Completing the square for a Coulomb-plus-quartic potential in three dimensions

(a) A particle in three dimensions has H = −∇² + V with V = r⁴ − 6/r (ħ²/2m = 1). E₀ is its lowest energy. Bound E₀ from below by factorizing H, and from above by a trial state.
(b) E₀ is its lowest energy with angular momentum ℓ = 2. The rest is as in (a).
(c) E₀ is its lowest energy with angular momentum ℓ = 3. The rest is as in (a).

Bounds are rounded outwards (lower ones down, upper ones up). Gaps, and the percentages by which bounds miss, come from the rounded numbers as printed.

(a) The ground state has no node, so work among radial states. Here ∇²ψ = ψ″ + 2ψ′/r, with weight r².

For real W(r), integrating ‖ψ′ + Wψ‖² by parts gives H = A†A + U, with A = d/dr + W and U = V + div W − W², where div W = W′ + 2W/r (it is enough to treat ψ that vanish near r = 0). As A†A ≥ 0, E₀ ≥ inf U, and a number lies under U if the difference can be written with no negative term.

With W = a, U = r⁴ − a² + (2a − 6)/r, and inf U is largest near a = 3.01. For W = 3,
  div W = 6/r and W² = 9
  U = r⁴ − 9
  U + 9 = r⁴ ≥ 0
so E₀ ≥ −9.

Upper bound. The mean energy of any trial state is at least E₀. The state ψ = e^(−ar) has ⟨rⁿ⁺¹⟩/⟨rⁿ⟩ = (n + 3)/(2a), and kinetic energy a². So ⟨H⟩ = a² + 45/(2a⁴) − 6a, which has a minimum near a = 3.15, and a = 13/4 gives E₀ ≤ 169/16 + 5760/28561 − 39/2 < −8.735.

A more flexible state does better. Take ψ = (1 + 4r/3)φ with φ = e^(−4r), so that ψ′/φ = −16r/3 − 8/3. Averaging over the normalized φ², ⟨rⁿ⁺¹⟩/⟨rⁿ⟩ = (n + 3)/8, so ⟨1/r⟩ = 4, ⟨r⟩ = 3/8, ⟨r²⟩ = 3/16, ⟨r⁴⟩ = 45/512, ⟨r⁵⟩ = 315/4096 and ⟨r⁶⟩ = 315/4096. Then
  norm = ⟨16r²/9 + 8r/3 + 1⟩ = 1/3 + 1 + 1 = 7/3
  kinetic = ⟨256r²/9 + 256r/9 + 64/9⟩ = 16/3 + 32/3 + 64/9 = 208/9
  potential = ⟨16r⁶/9 + 8r⁵/3 + r⁴ − 32r/3 − 16 − 6/r⟩ = 35/256 + 105/512 + 45/512 − 4 − 16 − 24 = −5577/128
and E₀ ≤ (208/9 − 5577/128)/(7/3) = −3367/384 < −8.768.

So −9.000 ≤ E₀ ≤ −8.768, a gap of 2.4% of the kinetic energy (9.71). Numerically (uncertified) E₀ ≈ −8.7822. On the same scale the lower bound misses it by 2.2%, and the upper bounds −8.735 and −8.768 by 0.49% and 0.15%. In the numerical state, ⟨A†A⟩ makes up 15% of E₀ + 9 and ⟨U + 9⟩ the other 85%.

(b) Writing ψ = r²Yf(r), with Y a spherical harmonic, makes f a radial function in 7 dimensions, with ∇²f = f″ + 6f′/r and weight r⁶.

For real W(r), integrating ‖f′ + Wf‖² by parts gives H = A†A + U, with A = d/dr + W and U = V + div W − W², where div W = W′ + 6W/r (it is enough to treat f that vanish near r = 0).

With W = a, U = r⁴ − a² + (6a − 6)/r, and inf U is largest near a = 2.54. For W = 3,
  div W = 18/r and W² = 9
  U = r⁴ − 9 + 12/r
  r(U − 3) = r⁵ − 12r + 12 = (r − 5/4)²(r³ + 5r²/2 + 75r/16 + 1947/256) + (53/256)(r − 3/4)² ≥ 0
so E₀ ≥ 3.

Upper bound. The state f = e^(−a²r²/2) has ⟨rⁿ⁺²⟩/⟨rⁿ⟩ = (n + 7)/(2a²) and ⟨r⟩ = 16/(5√π·a), and kinetic energy 7a²/2. So ⟨H⟩ = 7a²/2 + 63/(4a⁴) − 32a/(5√π), which has a minimum near a = 1.54, and a = 19/12 gives E₀ ≤ 2527/288 + 326592/130321 − 152/(15√π) < 5.564.

So 3.000 ≤ E₀ ≤ 5.564, a gap of 31% of the kinetic energy (8.33). Numerically (uncertified) E₀ ≈ 5.5256. On the same scale the lower bound misses it by 30%, and the upper by 0.46%. In the numerical state, ⟨A†A⟩ makes up 24% of E₀ − 3 and ⟨U − 3⟩ the other 76%.

(c) Writing ψ = r³Yf(r), with Y a spherical harmonic, makes f a radial function in 9 dimensions, with ∇²f = f″ + 8f′/r and weight r⁸.

For real W(r), integrating ‖f′ + Wf‖² by parts gives H = A†A + U, with A = d/dr + W and U = V + div W − W², where div W = W′ + 8W/r (it is enough to treat f that vanish near r = 0).

With W = a, U = r⁴ − a² + (8a − 6)/r, and inf U is largest near a = 2.97. For W = 3,
  div W = 24/r and W² = 9
  U = r⁴ − 9 + 18/r
  r(U − 15/2) = r⁵ − 33r/2 + 18 = r(r − 4/3)²(r² + 8r/3 + 16/3) + (256/27)(r − 11/8)² + 5r/54 + 2/27 ≥ 0
so E₀ ≥ 15/2 = 7.5.

Upper bound. The state f = e^(−a²r²/2) has ⟨rⁿ⁺²⟩/⟨rⁿ⟩ = (n + 9)/(2a²) and ⟨r⟩ = 128/(35√π·a), and kinetic energy 9a²/2. So ⟨H⟩ = 9a²/2 + 99/(4a⁴) − 192a/(35√π), which has a minimum near a = 1.55, and a = 19/12 gives E₀ ≤ 361/32 + 513216/130321 − 304/(35√π) < 10.32.

So 7.50 ≤ E₀ ≤ 10.32, a gap of 26% of the kinetic energy (10.8). Numerically (uncertified) E₀ ≈ 10.278. On the same scale the lower bound misses it by 26%, and the upper by 0.39%. In the numerical state, ⟨A†A⟩ makes up 26% of E₀ − 15/2 and ⟨U − 15/2⟩ the other 74%.